Three different atoms in a one-dimensional trap

Atoms A, B and C of masses 4, 2 and 3 move on a continuous line, each in a harmonic trap with ħ = ω = 1. Pairs repel by gδ(x − x′), with g(AB) = 0, g(AC) = 10 and g(BC) = 5. E is the lowest level of odd parity of the internal motion, without the centre of mass's ½.

Bounds are rounded outwards (lower ones down, upper ones up). Gaps come from the printed numbers.

In mass-scaled coordinates this is a plane oscillator, where a pair of reduced mass μ makes a δ line of strength γ = g√μ: 10√(12/7) = 13.093 for AC and 5√(6/5) = 5.4772 for BC. Each ordering fills a wedge of angle φ, with cos²φ = (4/3) × (12/7)/4² = 1/7 (67.792°) for BAC, cos²φ = (4/3) × (6/5)/2² = 2/5 (50.768°) for ABC and cos²φ = (12/7) × (6/5)/3² = 8/35 (61.439°) for ACB. Free levels are 2, 2, 4, 4, 4, 4, 6, 6, …, and hard cores on all three pairs give 1 + 180°/67.792° in BAC, so 2 ≤ E ≤ 3.656.

In the free states with (1, 0) and (0, 1) quanta along and across AB, √π V = 13.093 × [[1/7, 0.3499], [0.3499, 6/7]] + 5.4772 × [[2/5, −0.4899], [−0.4899, 3/5]] ≈ [[4.061, 1.898], [1.898, 14.509]], with eigenvalues 3.727 and 14.843, so first order estimates 2 + 3.727/√π = 4.103, beyond even the hard-core value.

Weinstein weakens each line by letting it act on only n Hermite modes. With G their free resolvent, each negative eigenvalue of 1/γ + G(ε) is a level lifted above ε. Take ε = 2.41 and the mode x exp(−x²/2), which leaves 0.91 for the motion across. On one line G = Γ(−0.205)/2Γ(0.295) = −0.9371. Between lines whose directions differ by θ, √π G = Σⱼ C(2j, j) 4⁻ʲ cos²ʲ⁻¹θ (cos²θ − 2j sin²θ)/(2j + 2 − ε):
AC and BC, θ = 180° − 61.439°: −√(8/35) × [−1/0.41 − (23/35)/1.59 − (12/49)/3.59 − (88/1225)/5.59 − 0.0194/7.59 + …], so the whole series gives G = 0.7921.
On AC and BC, 1/γ + G = [[0.0764 − 0.9371, 0.7921], [0.7921, 0.1826 − 0.9371]], with eigenvalues −1.60 and −0.014. Of two free levels under 2.41, none can stay, so E ≥ 2.41. At 2.46, [[−0.704, 0.725], [0.725, −0.598]] lifts one of two, too few.

Rayleigh–Ritz with polynomials in each wedge's polar coordinates gives upper bounds. Gaps are relative to the shift from 2, about 0.428.
n | trial functions | lower | upper | gap | time
1 | 6 | 2.41 | 2.53 | 28% | 70 ms
2 | 18 | 2.4256 | 2.4323 | 1.6% | 80 ms
4 | 60 | 2.42774 | 2.42856 | 0.19% | 90 ms
8 | 126 | 2.42825 | 2.42844 | 0.044% | 0.12 s
16 | 270 | 2.428377 | 2.428420 | 0.010% | 0.21 s
32 | 432 | 2.4284090 | 2.4284189 | 0.0023% | 0.47 s
So 2.4284090 ≤ E ≤ 2.4284189. Eight modes give 2.000 without AC (whose trial ⟨V⟩ is 0.021) and 2.000 without BC (whose trial ⟨V⟩ is 0.055).

The same methods enclose the other low levels of this symmetry.
level | free | bounds (lower at n = 8) | all cores hard
second | 2 | [3.624570, 3.624664] | 1 + 180°/61.439° ≈ 3.930 in ACB
third | 4 | [4.006310, 4.006312] | 1 + 180°/50.768° ≈ 4.546 in ABC
fourth | 4 | [4.40693, 4.40741] | 3 + 180°/67.792° ≈ 5.655 in BAC
fifth | 4 | [5.391958, 5.391963] | 3 + 180°/61.439° ≈ 5.930 in ACB
sixth | 4 | [5.56874, 5.56917] | 1 + 360°/67.792° ≈ 6.310 in BAC

Scaling all couplings:
g(AC), g(BC) | lower at n = 16 | upper
1, 0.5 | 2.1559498 | 2.1559505
5, 2.5 | 2.362610 | 2.362628
20, 10 | 2.469549 | 2.469628
100, 50 | 2.50764 | 2.50781